Pairing of 11 active electrons in levels of a periodic 4×6 tight-binding lattice: quasi-spin bounds

Above five frozen levels, the model keeps four levels at ε = 0, 1, 2, 3 (in model units), with room for 6, 2, 2, 1 time-reversed pairs. Of the 11 electrons, one in level 1 stays unpaired (seniority 1), and its fixed energy 0 is left out. With p_j pairs in level j, and S₊ = Σ S_j₊ creating a pair in any state,
H = 2 p₂ + 4 p₃ + 6 p₄ − G S₊S₋, G = 0.3.
Bound the lowest energy E in this sector.

Bounds are rounded outwards (lower ones down, upper ones up), and the terms that go into them to the safe side. Gaps come from the printed numbers, unless stated otherwise.

Blocking leaves Ω = 5, 2, 2, 1 places for 5 pairs. The levels are quasi-spins 5/2, 1, 1, 1/2, with S_j₊S_j₋ = p_j(Ω_j − p_j + 1). The Fermi sea p = (5, 0, 0, 0) gives E ≤ 0 − 0.3·(5·1) = −1.5. The total quasi-spin is ≤ 5, so its Casimir gives S₊S₋ ≤ 5·6 = 30 and E ≥ 0 − 0.3·30 = −9. The state φ that attains 30 fills each level to 1/2, and has energy (1/2)·18 − 9 ≤ 0.000.

Schur complement. The state φ draws 5 of 10 places without replacement, so its energy variance is (5·5/9)·[76/10 − (18/10)²] ≤ 12.1112. Orthogonal to φ the quasi-spin is ≤ 4, so S₊S₋ ≤ 4·5 and H ≥ 0 − 0.3·20 = −6. The lower root of (0 − E)(−6 − E) = 12.1112 gives E ≥ −7.595.

Cauchy–Schwarz. With weights w = 0.52, 0.25, 0.175, 0.055 of sum 1, S₊S₋ ≤ Σ S_j₊S_j₋/w_j, so H ≥ Σ f_j(p_j) with convex f_j:
f₁ = −(0.3/0.52) p(6 − p), increments −2.885, −1.731, −0.577, 0.577, 1.731
f₂ = 2 p − (0.3/0.25) p(3 − p), increments −0.400, 2.000
f₃ = 4 p − (0.3/0.175) p(3 − p), increments 0.571, 4.000
f₄ = 6 p − (0.3/0.055) p(2 − p), increments 0.545
The 5 smallest increments end at 0.545 (next: 0.571) and give p = (3, 1, 0, 1), so E ≥ −5.1924 − 0.4 + 0 + 0.5454 ≥ −5.047.

Barta. No off-diagonal element of H is positive, so E is at least the least local energy Hψ/ψ of any ψ > 0. With the amplitude Π x_j^p_j on each placement of the 5 pairs, Hψ/ψ = Σ 2ε_j p_j − G[5 + (Σ p_j/x_j)(Σ (Ω_j − p_j) x_j)]. For x = 1, 0.44, 0.34, 0.3, the five lowest of the 18 fillings p and the highest are
(5, 0, 0, 0): 0 − 0.3·(5 + 5·1.86) ≥ −4.290
(3, 2, 0, 0): 4 − 0.3·(5 + 7.5455·2.98) ≥ −4.246
(1, 2, 2, 0): 12 − 0.3·(5 + 11.4279·4.3) ≥ −4.242
(0, 2, 2, 1): 18 − 0.3·(5 + 13.7612·5) ≥ −4.142
(4, 1, 0, 0): 2 − 0.3·(5 + (69/11)·2.42) ≥ −4.054
(3, 0, 1, 1): 10 − 0.3·(5 + 9.2746·3.22) ≥ −0.460
So E ≥ −4.290.

Two-level pieces. Write H as a sum of three pieces, each with one step of the spectrum and a share of G, so that E is at least the sum of their minima. With q pairs above level k, a piece is tridiagonal in q, for two quasi-spins that Perron–Frobenius makes maximal.
k | piece | quasi-spins | q | lowest ≥
1 | 2 q − 0.183 S₊S₋ | 5/2, 5/2 | 0 to 5 | −2.0387
2 | 2 q − 0.114 S₊S₋ | 7/2, 3/2 | 0 to 3 | −2.0593
3 | 2 q − 0.003 S₊S₋ | 9/2, 1/2 | 0 to 1 | −0.0752
Piece 1 has diagonal (−0.915, −0.379, 0.889, 2.889, 5.621, 9.085) and off-diagonal −0.183·(5, 8, 9, 8, 5). Shifted by 2.0387, its pivots are 1.12, 0.915, 0.584, 0.286, 0.161, 5.9 > 0.
Piece 2 has diagonal (−1.71, −0.166, 1.834, 4.29) and off-diagonal −0.114·(√45, 8, √45). Shifted by 2.0593, its pivots are 0.349, 0.219, 0.0960, 0.26 > 0.
Piece 3 has diagonal (−0.075, 1.925) and off-diagonal −0.003·(5). Shifted by 0.0752, its pivots are 0.000200, 0.88 > 0.
Summing all three, E ≥ −4.174.

The projected BCS state (S₁₊ + 0.44 S₂₊ + 0.24 S₃₊ + 0.16 S₄₊)⁵|blocked⟩/5! has a squared norm of about 4.70, the t⁵ coefficient of (1 + t)⁵ (1 + 0.1936 t)² (1 + 0.0576 t)² (1 + 0.0256 t). It has ⟨p⟩ ≈ 3.97, 0.715, 0.256, 0.0594 and, from unrounded values, Σ 2ε_j⟨p_j⟩ ≤ 2.80942 and ⟨S₊S₋⟩ ≥ 20.98487, so E ≤ 2.80942 − 0.3·20.98487 ≤ −3.4860. Barta's least and greatest local energies Hψ/ψ for a converged ψ > 0 (18 components, 10 ms) give −3.5031 ≤ E ≤ −3.5030, with ⟨p⟩ ≈ 3.99, 0.706, 0.248, 0.0575. That upper bound is a gain of 2.003 on the sea, of which this projected state misses 0.85%.

The column G = 0.3 gives the gap from each lower bound above to −3.5030, as a share of that gain. The other two use their own gains, and retuned, unrounded bounds.
method | G = 0.075 | G = 0.3 | G = 1.2 | time
Casimir | 3036% | 274% | 36% | <1 ms
Schur | 3909% | 204% | 5.9% | <1 ms
Cauchy–Schwarz | 1.7% | 77% | 60% | 50 ms
Barta | 223% | 39% | 2.1% | 20 ms
two-level pieces | 70% | 33% | 1.9% | 30 ms